Critical couplings of the tail 1/r⁶ with interior 1/r in four dimensions, from Birman–Schwinger traces

In the continuum in four dimensions, H = −∇² − g v(r) (ħ = 1, mass ½), with v(r) = 1/r for r < 1 and v(r) = 1/r⁶ beyond. Bound states with ℓ = 0 appear at couplings g₁ < g₂ < …. Bound the first two from the sums Tₙ = Σⱼ gⱼ⁻ⁿ, then repeat for ℓ = 1 and for ℓ = 2.

Bounds are rounded outwards (lower ones down, upper ones up). Percentages come from the printed numbers.

At zero energy and r < 1 the radial function is f, with f″ + 3f′/r = −g v f and f(0) = 1, and for r > 1 the decaying radial function is h/r², with h″ − h′/r = −g v h and h(∞) = 1. They match when the Jost function D(g) = f h + (f′h − f h′)/2, at r = 1, vanishes. In f = Σ(−g)ⁿfₙ and h = Σ(−g)ⁿhₙ, each order multiplies by v and then turns r^p into r^(p+2)/((p + 2)(p + 4)) inside, and r^(−p) into r^(2−p)/((p − 2)p) outside. With D = Σ(−g)ⁿdₙ:

f₁ = r/3 and h₁ = 1/(24r⁴), so at r = 1, f₁ = 1/3, f₁′ = 1/3, h₁′ = −1/6
d₁ = 1/2 + 1/8 = 5/8 = 0.625
f₂ = r²/24 and h₂ = 1/(1920r⁸), so at r = 1, f₂ = 1/24, f₂′ = 1/12, h₂′ = −1/240
d₂ = 1/12 + 7/144 + 1/384 = 155/1152 ≈ 0.1345486
f₃ = r³/360 and h₃ = 1/(322560r¹²), so at r = 1, f₃ = 1/360, f₃′ = 1/120, h₃′ = −1/26880
d₃ = 1/144 + 1/144 + 11/11520 + 1/46080 = 137/9216 ≈ 0.01486545
d₄ = 2077/2064384, d₅ ≈ 0.00004615842, d₆ = 13369/8719958016

Decimals are shown rounded, and later steps use unrounded values. D is the determinant Π(1 − g/gⱼ) of a positive kernel, so T₁ = d₁, T₂ = d₁T₁ − 2d₂, and so on by Newton's identities:

T₂ = 25/64 − 155/576 = 35/288 ≈ 0.1215278
T₃ = 175/2304 − 775/9216 + 137/3072 = 7/192 ≈ 0.03645833
T₄ = 35/1536 − 5425/331776 + 685/73728 − 2077/516096 = 3397/290304 ≈ 0.01170153
T₅ ≈ 0.003816574, T₆ ≈ 0.001250284

Positivity means Tₙ^(−1/n) < g₁ < Tₙ₋₁/Tₙ. By Bonferroni's inequalities, the first zero of D cut off at order n is a lower bound for odd n and an upper one for even n. A validated node count gives 3.047099 < g₁ < 3.047100, and brackets give each printed bound's relative error, from the middle of that interval.

n | Tₙ^(−1/n) | Tₙ₋₁/Tₙ | zero at order n
1 | 1.60 (47%) | none | 1.60 (47%)
2 | 2.86 (6.1%) | 5.15 (69%) | none
3 | 3.015 (1.1%) | 3.34 (9.6%) | 2.70 (11%)
4 | 3.0404 (0.22%) | 3.116 (2.3%) | 3.16 (3.7%)
5 | 3.0455 (0.052%) | 3.066 (0.62%) | 3.0380 (0.30%)
6 | 3.04671 (0.013%) | 3.0526 (0.18%) | 3.04783 (0.024%)

Four traces also define a 2×2 Ritz problem, (T₁ − gT₂)(T₃ − gT₄) = (T₂ − gT₃)², or g² − (241020/7763)g + 95760/1109 = 0. Its roots G₁ ≈ 3.0884 and G₂ ≈ 27.959 give g₁ ≤ 3.089, 1.6 times closer than T₃/T₄, and g₂ ≤ 28.0. Taking G₂⁻⁴ ≈ 1.64×10⁻⁶ out of T₄ raises that trace's bound from 3.04046 to g₁ ≥ 3.04056, which removes 1.5% of its error. Taking G₁⁻² ≈ 0.10484 out of T₂ gives g₂ ≥ 7.7, which is 24% below the node count's g₂ ≈ 10.115.

For ℓ = 1, the divisors are (p + 2)(p + 6) and (p − 2)(p + 2), and D = f h + (f′h − f h′)/4:
f₁ = r/5 and h₁ = 1/(32r⁴), so at r = 1, f₁ = 1/5, f₁′ = 1/5, h₁′ = −1/8
d₁ = 1/4 + 1/16 = 5/16 = 0.3125
f₂ = r²/60 and h₂ = 1/(3072r⁸), so at r = 1, f₂ = 1/60, f₂′ = 1/30, h₂′ = −1/384
d₂ = 1/40 + 9/640 + 1/1024 = 41/1024 ≈ 0.04003906
f₃ = r³/1260 and h₃ = 1/(589824r¹²), so at r = 1, f₃ = 1/1260, f₃′ = 1/420, h₃′ = −1/49152
d₃ = 1/720 + 1/768 + 13/61440 + 1/147456 = 143/49152 ≈ 0.002909342
d₄ = 36535/264241152
T₂ = 25/256 − 41/512 = 9/512 ≈ 0.01757813
T₃ = 45/8192 − 205/16384 + 143/16384 = 7/4096 ≈ 0.001708984
T₄ = 35/65536 − 369/524288 + 715/786432 − 36535/66060288 = 12311/66060288 ≈ 0.0001863601
Then g² − (953696/12015)g + 845824/1335 = 0, so 8.559 ≤ g₁ ≤ 9.01 and, from T₃, 14.3 ≤ g₂ ≤ 70.4.

For ℓ = 2, the divisors are (p + 2)(p + 8) and (p − 2)(p + 4), and D = f h + (f′h − f h′)/6:
f₁ = r/7 and h₁ = 1/(40r⁴), so at r = 1, f₁ = 1/7, f₁′ = 1/7, h₁′ = −1/10
d₁ = 1/6 + 1/24 = 5/24 ≈ 0.2083333
f₂ = r²/112 and h₂ = 1/(4480r⁸), so at r = 1, f₂ = 1/112, f₂′ = 1/56, h₂′ = −1/560
d₂ = 1/84 + 11/1680 + 1/1920 = 17/896 ≈ 0.01897321
f₃ = r³/3024 and h₃ = 1/(967680r¹²), so at r = 1, f₃ = 1/3024, f₃′ = 1/1008, h₃′ = −1/80640
d₃ = 1/2016 + 1/2240 + 1/12544 + 1/322560 = 463/451584 ≈ 0.001025280
d₄ = 1625/43352064
T₂ = 25/576 − 17/448 = 11/2016 ≈ 0.005456349
T₃ = 55/48384 − 85/21504 + 463/150528 = 11/42336 ≈ 0.0002598262
T₄ = 55/1016064 − 187/1806336 + 2315/10838016 − 1625/10838016 = 29/2032128 ≈ 0.00001427075
Then g² − (1652/11)g + 2352 = 0, so 16.27 ≤ g₁ ≤ 17.8 and, from T₃, 23.0 ≤ g₂ ≤ 132.5.

In these two cases node counts give g₁ ≈ 8.6420 and 16.596, and g₂ ≈ 20.017 and 32.495, so g₂/g₁ goes from 3.32 to 2.32 and 1.96. Bargmann's 1/T₁ now falls short of g₁ by 63% and 71%, and T₂^(−1/2) by 13% and 18%. These intervals don't order the second ℓ = 0 level and the first ℓ = 2 level, which the node count puts at g ≈ 10.115 and 16.596.